The ³H terms of h¹⁴ with Coulomb repulsion in a trap: a test of Hund's first rule by pair counting

14 electrons occupy the 22 states of one l = 5 shell, without spin–orbit coupling. With n_λ the number of pairs of orbital angular momentum λ,
H = 100 n₀ + 45 n₁ + 33 n₂ + 9 n₃ + 3 n₄ − 12 n₅ − 12 n₆ − 21 n₇ − 12 n₈ − 16 n₉ + 29 n₁₀,
scaled and rounded from Coulomb repulsion between nodeless oscillator orbitals, less its monopole part. Bound E, the lowest of the 187 ³H terms, and compare it with the term that Hund's rules pick.

Bounds are rounded outwards (lower ones down, upper ones up), the certificate's collected terms down, and the distance to Hund's term up. Gaps and percentages come from the printed numbers.

Hund's term ⁹Q occurs once and contains the determinant with m = 5, …, −5 up and m = 5, 4, 3 down. That has n₀ = 3/11, n₁ = 42/11, n₂ = 15/11, n₃ = 98/11, n₄ = 27/11, n₅ = 14, n₆ = 39/11, n₇ ≈ 19.80, n₈ = 51/11, n₉ ≈ 26.48 and n₁₀ = 63/11, so, from the unrounded numbers, E(⁹Q) ≈ −607.802.

Minimizing ⟨H⟩ over mean n_λ ≥ 0, under conditions that every state obeys, bounds E from below. Of the 91 pairs, spin 1 makes Y = n₁ + n₃ + n₅ + n₇ + n₉ = S(S + 1)/2 + 3·14·12/8 = 64 triplets. L = 5 fixes X = 2 n₁ + 6 n₂ + 12 n₃ + 20 n₄ + 30 n₅ + 42 n₆ + 56 n₇ + 72 n₈ + 90 n₉ + 110 n₁₀ at 30 + 14·12·30 = 5070. So E ≥ −1668.0, at n₆ = 229/15, n₇ = 64 and n₈ = 176/15. The squares of the charge and spin multipoles of rank k ≤ 10 can't be negative: G_k = 14 + 2 Σ R_k n_λ ≥ 0 and G′_k = 42 + 2 (Σ_(λ odd) − 3 Σ_(λ even)) R_k n_λ ≥ 0, with the 6j symbol R_k = 11(−1)^λ{5 5 λ; 5 5 k}. The eight holes form pairs too. In a channel of w = 2λ + 1 (singlet) or 3(2λ + 1) (triplet) states, reordering the operators counts h_λ = n_λ + w(1 − 2·14/22) ≥ 0 of them, so n₀ ≥ 3/11, n₁ ≥ 27/11, n₂ ≥ 15/11, n₃ ≥ 63/11, n₄ ≥ 27/11, n₅ ≥ 9, n₆ ≥ 39/11, n₇ ≥ 135/11, n₈ ≥ 51/11, n₉ ≥ 171/11 and n₁₀ ≥ 63/11. With v particles unpaired (the seniority), the quasi-spin Casimir gives n₀ = (14 − v)(10 − v)/44. The levels divide into 1 with v = 2, 9 with v = 4, 50 with v = 6 and 127 with v = 8, so n₀ ≤ 24/11.

Each step imposes the violated condition that raises the bound most. Only the closest runners-up are named, and bounds come from the unrounded minima.
1. G₂ = 14 + (390 n₀ + 351 n₁ + 277 n₂ + 176 n₃ + 60 n₄ − 55 n₅ − 149 n₆ − 198 n₇ − 174 n₈ − 45 n₉ + 225 n₁₀)/195 is −73.1 there. Imposing G₂ ≥ 0 gives E ≥ −941.5, at n₄ ≈ 21.05, n₅ ≈ 22.68, n₆ = 345/58 and n₉ ≈ 41.32. In its place, n₁₀ ≥ 63/11 would give −1420.3, n₃ ≥ 63/11 would give −1496.2 and n₁ ≥ 27/11 would give −1506.0.
2. G₄ = 14 + (234 n₀ + 156 n₁ + 36 n₂ − 69 n₃ − 107 n₄ − 60 n₅ + 36 n₆ + 96 n₇ + 36 n₈ − 108 n₉ + 36 n₁₀)/117 is −53.2 there. Imposing G₄ ≥ 0 gives E ≥ −676.4, at n₂ = 47/4, n₃ ≈ 9.57, n₆ = 61/4, n₇ ≈ 19.26 and n₉ ≈ 35.17. In its place, n₁₀ ≥ 63/11 would give −812.9, G′₉ (which was −34) would give −849.6 and n₁ ≥ 27/11 would give −870.4.
3. G₆ = 14 + (13260 n₀ + 3978 n₁ − 5066 n₂ − 5032 n₃ + 2040 n₄ + 5015 n₅ − 1271 n₆ − 4878 n₇ + 4614 n₈ − 1665 n₉ + 225 n₁₀)/6630 is −28.2 there. Imposing G₆ ≥ 0 gives E ≥ −618.5, at n₃ ≈ 12.22, n₅ ≈ 18.02, n₆ ≈ 16.65, n₇ ≈ 14.51, n₉ ≈ 19.25 and n₁₀ ≈ 10.35. In its place, n₅ ≥ 9 would give −650.3.
4. Imposing n₀ ≥ 3/11 gives E ≥ −608.4, at n₀ = 3/11, n₃ ≈ 12.19, n₅ ≈ 17.45, n₆ ≈ 16.81, n₇ ≈ 14.39, n₉ ≈ 19.98 and n₁₀ ≈ 9.91. In its place, n₈ ≥ 51/11 would give −615.3.
5. Imposing n₈ ≥ 51/11 gives E ≥ −605.3, at n₀ = 3/11, n₃ ≈ 14.76, n₅ ≈ 14.97, n₆ ≈ 13.41, n₇ ≈ 14.48, n₈ = 51/11, n₉ ≈ 19.79 and n₁₀ ≈ 8.68. In its place, G′₃ (which was −16) would give −607.2.
6. Imposing n₄ ≥ 27/11 gives E ≥ −604.7, at n₀ = 3/11, n₃ ≈ 13.76, n₄ = 27/11, n₅ ≈ 14.25, n₆ ≈ 10.91, n₇ ≈ 16.56, n₈ = 51/11, n₉ ≈ 19.43 and n₁₀ ≈ 8.73. In its place, n₂ ≥ 15/11 would give −604.8.
7. Imposing n₂ ≥ 15/11 gives E ≥ −604.2, at n₀ = 3/11, n₂ = 15/11, n₃ ≈ 12.30, n₄ = 27/11, n₅ ≈ 14.52, n₆ ≈ 10.14, n₇ ≈ 16.77, n₈ = 51/11, n₉ ≈ 20.40 and n₁₀ ≈ 8.13. In its place, n₁ ≥ 27/11 would give −604.2.
8. Imposing n₁ ≥ 27/11 gives E ≥ −603.7, at n₀ = 3/11, n₁ = 27/11, n₂ = 15/11, n₃ ≈ 10.71, n₄ = 27/11, n₅ ≈ 11.22, n₆ ≈ 12.75, n₇ ≈ 14.68, n₈ = 51/11, n₉ ≈ 24.93 and n₁₀ ≈ 5.52. In its place, G₉ (which was −2.4) would give −604.0.
9. Imposing n₁₀ ≥ 63/11 gives E ≥ −601.3, at n₀ = 3/11, n₁ = 27/11, n₂ = 15/11, n₃ ≈ 10.33, n₄ = 27/11, n₅ = 625/52, n₆ = 138/11, n₇ ≈ 14.56, n₈ = 51/11, n₉ ≈ 24.63 and n₁₀ = 63/11. In its place, G′₃ (which was −3.3) would give −603.5.
10. G′₃ = 42 + (2730 n₀ − 728 n₁ + 1232 n₂ − 43 n₃ − 805 n₄ + 420 n₅ − 1036 n₆ + 56 n₇ + 924 n₈ − 420 n₉ − 900 n₁₀)/455 is −2.2 there. Imposing G′₃ ≥ 0 gives E ≥ −601.3, at n₀ = 3/11, n₁ = 27/11, n₂ = 15/11, n₃ ≈ 8.31, n₄ ≈ 7.96, n₅ ≈ 9.95, n₆ ≈ 7.04, n₇ ≈ 19.29, n₈ = 51/11, n₉ ≈ 23.99 and n₁₀ = 63/11. In its place, G₅ (which was −0.90) would give −601.3.
Now all 31 hold. For a certificate, subtract the conditions with rounded multipliers, collect terms, and give all 91 pairs the lowest coefficient:
H ≥ H − 17.157 G₂ − 3.7698 G₄ − 55.708 h₀ − 3.7504 h₈ − 5.4319 h₂ − 12.837 h₁ − 11.818 h₁₀ − 0.022164 G′₃ + 5.9069 (Y − 64) + 0.054872 (X − 5070)
≥ −810.967 + 2.305 n₀ + 2.306 n₁ + 2.305 n₂ + 2.305 n₃ + 2.305 n₄ + 2.304 n₅ + 2.304 n₆ + 2.304 n₇ + 2.304 n₈ + 2.304 n₉ + 2.305 n₁₀
≥ −810.967 + 91·2.304 ≥ −601.4. The unrounded certificate, which isn't printed, proves the stronger −601.3.

The best ³H vector in 3,270 determinants, with n_λ ≈ 0.43, 3.32, 2.34, 7.84, 4.49, 12.34, 6.50, 17.59, 7.40, 22.92, 5.84, gives E ≤ −527.8. Its excess of 73.6 over −601.4 comes from the certificate's terms (multiplier times value in the unrounded state), led by 17.157·1.17 for G₂ (27%), 3.7698·4.29 for G₄ (22%), 12.837·0.864 for h₁ (15%), 3.7504·2.76 for h₈ (14%) and 55.708·0.155 for h₀ (12%). The linear program (8 ms) leaves a gap of 92% of 80.1, that vector's distance to ⁹Q. For O cubic in the fermion operators, O†O + OO† ≥ 0 has no three-body part. These T1 and T2 conditions (0.2 s) raise the bound to −560.8 (gap 41%).
So 47.0 ≤ E − E(⁹Q) ≤ 80.1, with the lower bound from the run with T1 and T2, whose own certificate isn't printed. The ³H terms obey Hund's first rule, as is proved from step 5 on.

Lower and upper bounds on the lowest term of each of these types, measured from ⁹Q:
term | how many | linear program | + T1, T2 | at most
³P | 68 | 8.1 | 53.3 | 82.1
³D | 91 | 7.9 | 51.7 | 80.2
³F | 139 | 7.5 | 50.1 | 78.8
³G | 153 | 7.1 | 48.5 | 77.8
³H | 187 | 6.5 | 47.0 | 80.1
³I | 190 | 6.1 | 45.4 | 76.2
³K | 209 | 5.7 | 43.7 | 75.4
³L | 198 | 5.5 | 42.0 | 80.6
³M | 204 | 5.3 | 40.2 | 78.3